Hydrogen in a spherical cavity: local-energy bounds

In atomic units, H = −½∇² − 1/r acts in the 3D continuum region r < 2, with ψ = 0 at r = 2. Bound E, the second level with ℓ = 2, from both sides. Levels are counted within that sector.

Bounds, including intermediate ones, are rounded outwards (lower ones down, upper ones up). Gaps and shortfalls come from the printed numbers.

Removing the wall at r = 2 lowers every level, to the Coulomb level n = 2 + 2 = 4, so E ≥ −1²/(2·4²) = −0.03125. A share 0.073 of the kinetic energy holds −1/r above its level n = 3, −(1/18)/0.073. The other 0.927 sees the empty cavity, whose second level exceeds 10.33, so E ≥ 0.927·10.33 − (1/18)/0.073 ≥ 8.814. The tangent 1/r ≤ (19/32)/r² + 8/19 turns the empty cavity's Bessel order 5/2 into 9/4. That function's second positive zero exceeds 8.757, so E ≥ 8.757²/8 − 8/19 ≥ 9.164.

Put r = 2x and write the radial function as r² f(x). On 0 < x < 1,
  Hf = [−x f″ − 6f′ − 4f]/(8x).
The boundary condition is f(1) = 0. Any such f with one simple node and a bounded local energy e = Hf/f is the second eigenfunction of H − e, with eigenvalue 0, so E lies between the extremes of e. The node is put at x = 5/8. For e to stay finite, f needs f′(0) = −(2/3)f(0) (the cusp), f″(1) = −6f′(1) and f″(5/8) = −(48/5)f′(5/8).

Degree 5 allows:
  f = (1 − x)(5 − 8x)(4875 + 9425x − 25129x² + 11792x³) = 24375 − 16250x − 209170x² + 461037x³ − 354328x⁴ + 94336x⁵,
  f′ = −16250 − 418340x + 1383111x² − 1417312x³ + 471680x⁴,
  f″ = −418340 + 2766222x − 4251936x² + 1886720x³,
  8x·Hf = 2993380x − 10228208x² + 10911660x³ − 3299488x⁴ − 377344x⁵,
  e = (149669 − 122271x − 11792x²)/(9750 + 18850x − 50258x² + 23584x³).
Expand both polynomials in x^j(1 − x)^(3 − j):
j | numerator | denominator | ratio
0 | 149669 | 9750 | 15.35
1 | 326736 | 48100 | 6.79
2 | 192673 | 16692 | 11.54
3 | 15606 | 1926 | 8.10
The denominators are positive, so f has no other zero and e is a weighted mean of the ratios. Rows 1 and 0, rounded outwards, prove 6.79 ≤ E ≤ 15.36.

Degree 10 does better:
  f = (1 − x)(5 − 8x)(1500 + 2900x − 2544x² − 6765x³ − 92x⁴ + 13286x⁵ − 9482x⁶ + 1060x⁷ + 488x⁸) = 7500 − 5000x − 38420x² + 22447x³ + 67133x⁴ + 13506x⁵ − 220864x⁶ + 234854x⁷ − 87196x⁸ + 2136x⁹ + 3904x¹⁰,
  f′ = −5000 − 76840x + 67341x² + 268532x³ + 67530x⁴ − 1325184x⁵ + 1643978x⁶ − 697568x⁷ + 19224x⁸ + 39040x⁹,
  f″ = −76840 + 134682x + 805596x² + 270120x³ − 6625920x⁴ + 9863868x⁵ − 4882976x⁶ + 153792x⁷ + 351360x⁸,
  8x·Hf = 557880x − 385048x² − 2506576x³ − 943832x⁴ + 14523000x⁵ − 18844280x⁶ + 8128968x⁷ + 79648x⁸ − 594144x⁹ − 15616x¹⁰,
  e = (13947 + 26636x − 15726x² − 107101x³ + 109774x⁴ − 14333x⁵ − 9680x⁶ − 244x⁷)/(1500 + 2900x − 2544x² − 6765x³ − 92x⁴ + 13286x⁵ − 9482x⁶ + 1060x⁷ + 488x⁸).
Expand both polynomials in x^j(1 − x)^(8 − j):
j | numerator | denominator | ratio
0 | 13947 | 1500 | 9.298
1 | 138212 | 14900 | 9.276
2 | 561242 | 59756 | 9.392
3 | 1138931 | 122871 | 9.269
4 | 1246929 | 134423 | 9.276
5 | 752525 | 79888 | 9.420
6 | 248937 | 26914 | 9.249
7 | 44660 | 4797 | 9.310
8 | 3273 | 351 | 9.325
Rows 6 and 5 prove 9.249 ≤ E ≤ 9.420. Subdivision sharpens that to 9.295 ≤ E ≤ 9.325, with e least near x = 0.03.

The next level in the sector is Δ ≈ 8.50 higher. Polynomials that share a numerical solution's node, near x = 0.6250, are fitted to flatten e about its energy. Checked exactly, they give:
degree | lower | upper | gap/Δ | seconds
7 | 9.09 | 9.56 | 0.055 | 0.01
9 | 9.305 | 9.323 | 0.0021 | 0.02
11 | 9.31393 | 9.31437 | 5.2e-5 | 0.02
13 | 9.3141464 | 9.3141545 | 9.5e-7 | 0.04

At E ≈ 9.314 the eigenfunction's series begins 1 − 0.667x − 5.13x² + 2.93x³ + 10.3x⁴ − 5.18x⁵, and f/7500 begins 1 − 0.667x − 5.12x² + 2.99x³ + 8.95x⁴ + 1.80x⁵. The printed f of degree 10 has ⟨r⟩ ≈ 1.141, against 1.141 for the eigenfunction (both uncertified). Its bounds are 0.0035 Δ apart, while its mean energy is only 5.9e-8 Δ above E (from unrounded values). With the node held at 5/8, the fit of degree 13 gives only 9.3126 ≤ E ≤ 9.3152, a gap of 3.1e-4 Δ. The comparison bounds fall short of the best upper bound by 1.1 Δ (free atom), 0.059 Δ (shared kinetic energy) and 0.018 Δ (inverse-square tangent).

Local-energy bounds on the same level as the outer wall moves:
outer wall's r | lower | upper
1.4 | 19.6395 | 19.6396
1.8 | 11.6263 | 11.6264
2 | 9.3141 | 9.3142
2.6 | 5.3275 | 5.3276